Bosons with frustrated hopping on the diamond chain at filling 1/2

Each site of the infinite diamond chain (each hub A is linked to the next through two B sites, which share a rung) holds any number of bosons, n = b†b. An A site (1/3 of all) has 4 side bonds, and a B site has 2 side bonds and 1 rung bond.
H = Σ_side K_ij + ¼ Σ_rung K_ij + Σ u_i, with K_ij = b_i†b_j + h.c. and u = n(n − 1).
Bound e, the lowest energy per site at mean density ⟨n⟩ = 1/2.

Bounds and percentage ranges are rounded outwards (lower ends down, upper ends up). Gaps and other percentages come from the printed numbers.

Anderson's bound writes H as a sum of overlapping cluster Hamiltonians h, each at least its lowest level. A chemical potential handles the density: replacing u by v = u + 2.1n shifts e by 1.05. Each h conserves N = Σ n, so small N can be diagonalized (levels at or near the minimum are rounded down, to certified floors). For the tail of large N, h is bounded by a sum of one-site floors, since ±K_ij ≤ n_i + n_j.
A side bond, from A to B, has h = K₁₂ + ¼v₁ + (4/9)v₂. On |0, 2⟩, |1, 1⟩, |2, 0⟩ it is [124/45, √2, 0; √2, 35/24, √2; 0, √2, 1.55]. For N = 0…3 the lowest levels are 0, −0.2915, −0.287, 0.023. For whole n the floor is 0.25n² − 0.725n ≥ 0.6n − 1.725 on A and (4/9)n² − (23/45)n ≥ 0.6n − 2/3 on B, so h ≥ 0.6N − 287/120, which is at least 0.0083 from N = 4 on.
A rung bond has h = ¼K₁₂ + (1/9)(v₁ + v₂). On |0, 2⟩, |1, 1⟩, |2, 0⟩ it is [31/45, ¼√2, 0; ¼√2, 7/15, ¼√2; 0, ¼√2, 31/45]. For N = 0…2 the lowest levels are 0, −0.0167, 0.066. For whole n the floor is (1/9)n² − (23/180)n ≥ 0.2n − 13/60 on each end, so h ≥ 0.2N − 13/30, which is at least 0.1666 from N = 3 on.
So e ≥ −1.05 + 4/3 × (−0.2915) + 1/3 × (−0.0167) ≥ −1.445.

For the star of bonds around an A site, let h be 0.98u + 2.09n at the centre, plus the mean of 1.78u + 3.74n + 3.84K over its 4 side neighbours. For N = 0…7 the lowest levels are 0, −0.492, −0.717, −0.7198, −0.516, −0.113, 0.491, 1.295. For whole n the floor is 0.98n² − 2.73n ≥ 0.9n − 3.34 on the centre and 0.445n² − 0.47n ≥ 0.9n − 0.96 on each of 4 tips, so h ≥ 0.9N − 7.18, which is at least 0.02 from N = 8 on.
For the star of bonds around a B site, let h be 0.08u + 0.2n at the centre, plus the mean of 0.01u + 0.045n + 0.08K over its 2 side neighbours, plus 0.03u + 0.11n + 0.125K for its rung neighbour. For N = 0…5 the lowest levels are 0, −0.014, −0.019, −0.017, −0.01, 0.002, and none is below 0.019 from there to N = 10. For whole n the floor is 0.08n² − 0.085n ≥ 0.0225n − 0.0275 on the centre, 0.005n² − 0.0225n ≥ 0.0225n − 0.1 on each of 2 tips and 0.03n² − 0.045n ≥ 0.0225n − 0.0375 on one tip, so h ≥ 0.0225N − 0.265, which is at least −0.0175 from N = 11 on.
The stars add up to H with u replaced by u + 2.18n, so e ≥ −1.09 + 1/3 × (−0.7198) + 2/3 × (−0.019) ≥ −1.343.

Trial states bound e from above. The best Gutzwiller product of one-site states that was found has probabilities P(0), P(1), … ≈ 0.435, 0.433, 0.118, 0.013, 0.001, <0.001, … with |⟨b⟩| = 0.83 on A, and 0.647, 0.314, 0.037, 0.002, <0.001, … with |⟨b⟩| = 0.62 on B; its phases are optimized over a 3-site cell. From its unrounded amplitudes, on-site energy 0.165 and hopping −1.302 give e ≤ −1.137. Products of clusters of 2 sites, holding 1/4 of the side bonds and 1/2 of the rung bonds, give −1.141. Matrix-product states of bond dimension 2, 4, 8 and 12 give −1.162, −1.168, −1.169 and −1.169.

In the table, a cluster's bonds first have equal weights within a class, each with its share of its ends. Then each u, n and bond gets its own weight. The chemical potential is optimized for every entry. Sectors up to the listed N (lower for a row's smaller clusters) are certified one by one. A star's rim is the bonds among its tips. Gaps from the reweighted bounds to −1.169 are relative to T = 1.30, the size of the hopping energy in the matrix-product state.
clusters | sites | N ≤ | states in the largest sector | e ≥ (equal) | e ≥ (reweighted) | gap | seconds
bonds | 2, 2 | 24 | 25 | −1.444 | −1.442 | 21% | 0.6
pairs of adjacent bonds of one class + rung bonds | 3, 3, 2 | 7 | 36 | −1.383 | −1.368 | 15% | 0.4
triangles | 3 | 7 | 36 | −1.244 | −1.244 | 5.8% | 0.08
two triangles on one bond | 4 | 8 | 165 | −1.219 | −1.219 | 3.8% | 0.2
stars | 5, 4 | 12 | 1820 | −1.350 | −1.342 | 13% | 8
stars with their rims | 5, 4 | 10 | 1001 | −1.222 | −1.213 | 3.4% | 2

Once averaged over the lattice's symmetries, a state has the same ⟨n⟩, ⟨u⟩ and ⟨K⟩ throughout each class, and reweighting exploits that. The optimum of the equally weighted stars with their rims has these uncertified averages:
part | averages | its best share of the class's u or K
α: 1 A site of degree 4 | ⟨n⟩ = 0.69, ⟨u⟩ = 0.19 | 0.99
β: 4 B sites of degree 2 | ⟨n⟩ = 0.33, ⟨u⟩ = 0.03 | 0.99
4 side bonds α–β | ⟨K⟩ = −0.94 | 0.99
2 rung bonds β–β | ⟨K⟩ = 0.64 | 1.00
γ: 2 B sites of degree 3 | ⟨n⟩ = 0.45, ⟨u⟩ = 0.08 | 0.01
δ: 2 A sites of degree 2 | ⟨n⟩ = 0.77, ⟨u⟩ = 0.27 | 0.01
4 side bonds γ–δ | ⟨K⟩ = −1.15 | 0.01
1 rung bond γ–γ | ⟨K⟩ = 0.87 | <0.01
After reweighting, and leaving out any cluster whose bonds get almost no weight, ⟨u⟩ = 0.25 on A sites, ⟨u⟩ = 0.05 on B sites, ⟨K⟩ = −1.04 on side bonds and ⟨K⟩ = 0.74 on rung bonds. Leaving the weights of n, of u or of the bonds unoptimized gives −1.215, −1.215 or −1.215. With all weights free, also making equivalent sites agree on every P(n) up to n = 4 adds nothing visible. Thus −1.213 ≤ e ≤ −1.169, and the Gutzwiller bound is too high by 2.4% to 5.9% of T.

With the hopping scaled by s, using reweighted stars with their rims:
s | e ≥ | Gutzwiller e ≤ | its largest |⟨b⟩|
1/4 | −0.251 | −0.213 | 0.70
1/2 | −0.558 | −0.501 | 0.78
3/4 | −0.882 | −0.814 | 0.81
5/4 | −1.546 | −1.464 | 0.84
3/2 | −1.881 | −1.795 | 0.85
2 | −2.553 | −2.461 | 0.86
As e is concave in s, the true hopping energy at s = 1 is at least (−2.553 + 1.169)/1 = −1.384 and at most (−1.169 + 0.251)/0.75 = −1.224.